Grand potential of free fermions on a two-dimensional net with coordination 2, 3, 4, 5 and 6 at T = 1/2

The infinite net has sites A to E in each cell (r₁,r₂). The bonds are A–B, A–E(0,−1), B–B(1,0), B–C, C–D, C–D(1,0), D–D(1,0), D–E, D–E(−1,0), E–E(1,0) and their translates, where a bare letter means cell 0. Spinless fermions hop with the one-particle matrix h, whose elements are −1 on every bond, with site energies −1 measured from the chemical potential. With Boltzmann's constant 1, bound W = −1/2 − T ln 2 − Ω, where Ω is the grand potential per site.

Bounds are rounded outwards (lower ones down, upper ones up), and the gaps between them come from the printed numbers.

Over h's eigenvalues ε, Ω = ⟨ε⟩/2 − T⟨ln 2cosh(ε/2T)⟩. So W is the mean of g(x) = (1/2) ln cosh(√x) over the spectrum of x = h². As a sum of T ln(1 + x/ν²) over Matsubara frequencies ν, g has derivatives of alternating sign. The absolute entries of h map the site weights (1, 1, 1, 2, 2) to (4, 5, 6, 12, 11), at most 6 times as much, so x ≤ 36.

Summing the squares in a row of hᵏ gives the diagonal of h²ᵏ.
At A, h²: 3×1² = 3; h⁴: 3² + 2×2² + 7×1² = 24; h⁶: 9² + 8² + 7² + 2×5² + 2×4² + 3×3² + 5×2² + 10×1² = 333.
At B, h²: 5×1² = 5; h⁴: 5² + 4×2² + 9×1² = 50; h⁶: 13² + 2×10² + 9² + 8² + 2×5² + 2×4² + 5×3² + 5×2² + 10×1² = 671.
At C, h²: 4×1² = 4; h⁴: 4² + 2×3² + 2×2² + 9×1² = 51; h⁶: 2×15² + 12² + 10² + 9² + 2×7² + 4×6² + 2×4² + 3² + 3×2² + 11×1² = 1081.
At D, h²: 7×1² = 7; h⁴: 7² + 4×4² + 2×3² + 2×2² + 8×1² = 147.
At E, h²: 6×1² = 6; h⁴: 6² + 2×4² + 2×3² + 4×2² + 7×1² = 109.

For k = 0, 1, …, the moments mₖ = ⟨xᵏ⟩ begin 1, 5, 381/5, 1721, 224141/5, 1243073, 178063797/5, 5200589027/5. The means of (36 − x)xᵏ begin 31, 519/5, 5111/5, 85639/5, 1853711/5, 45689343/5.

A Gauss, Radau or Lobatto rule replaces the spectrum by a few weighted nodes with the same moments up to order K, fixing none, one or both ends of x's range as nodes. The others are the roots of a polynomial that is orthogonal under the weight which vanishes at those ends. The rule integrates a Hermite interpolant of g, whose remainder has one sign, so rules with a node at 0 give lower bounds and the others upper bounds.
K = 1: Lobatto gives (31/36) g(0) + (5/36) g(36), so W ≥ 0.368.
   Gauss gives g(5), so W ≤ 0.778.
K = 2: Radau gives (256/381) g(0) + (125/381) g(381/25), so W ≥ 0.526.
   Radau gives 0.9494 g(519/155) + (256/5061) g(36) ≈ 0.552 + 0.134, so W ≤ 0.686.
K = 3: Lobatto gives 0.56832 g(0) + 0.40304 g(5111/519) + 0.028637 g(36) ≈ 0 + 0.493 + 0.076, so W ≥ 0.569.
   Gauss, from the roots of 320x² − 8375x + 17491, gives 0.8744 g(2.289) + 0.12556 g(23.883) ≈ 0.3791 + 0.2633, so W ≤ 0.643.
K = 4: Radau, from the roots of 17491x² − 581255x + 2837924, gives 0.4456 g(0) + 0.4746 g(5.946) + 0.07981 g(27.29) ≈ 0 + 0.4160 + 0.1808, so W ≥ 0.596.
   Radau, from the roots of 18673x² − 379337x + 654440, gives 0.8296 g(1.904) + 0.15426 g(18.411) + 0.01613 g(36) ≈ 0.3103 + 0.2775 + 0.0428, so W ≤ 0.631.
K = 5: Lobatto, from the roots of 458108x² − 13109377x + 53506965, gives 0.3978 g(0) + 0.4999 g(4.931) + 0.09329 g(23.68) + 0.009034 g(36) ≈ 0 + 0.3847 + 0.1947 + 0.0240, so W ≥ 0.603.
   Gauss, from the roots of 1580579x³ − 65561495x² + 597632306x − 712552070, gives 0.7385 g(1.400) + 0.20218 g(11.118) + 0.05933 g(28.96) ≈ 0.2141 + 0.2671 + 0.1391, so W ≤ 0.621.

Gaps are relative to the last row's midpoint, W ≈ 0.614, and some odd K are skipped.
K | W ≥ | W ≤ | gap/W
6 | 0.6099 | 0.6181 | 1.3%
7 | 0.6113 | 0.6156 | 0.70%
8 | 0.6126 | 0.6149 | 0.37%
10 | 0.61329 | 0.61389 | 0.098%
12 | 0.61349 | 0.61367 | 0.029%
14 | 0.613545 | 0.613596 | 0.0083%
16 | 0.613559 | 0.613575 | 0.0026%
18 | 0.6135637 | 0.6135682 | 0.00073%
20 | 0.6135651 | 0.6135665 | 0.00023%
These rules and 20 exact moments took 0.3 s. The high-temperature series begins 5/4 − 127/40 + 1721/90 − 3810397/25200 ≈ −134.0, with growing terms. Over a range of T, K = 8 gives:
T | W ≥ | W ≤
2 | 0.275591 | 0.275592
1 | 0.444699 | 0.444732
1/2 | 0.6126 | 0.6149
1/4 | 0.731 | 0.749
1/8 | 0.796 | 0.832

The derivatives of ½√x tanh(√x/2T) and of √x alternate too. At K = 20, the first gives the energy −1.332989 ≤ ⟨H − μN⟩ ≤ −1.332973 per site, hence for the entropy s = (⟨H − μN⟩ − Ω)/T, 0.254299 ≤ s ≤ 0.254335. The second gives −1.402 ≤ Ω ≤ −1.389 at T = 0.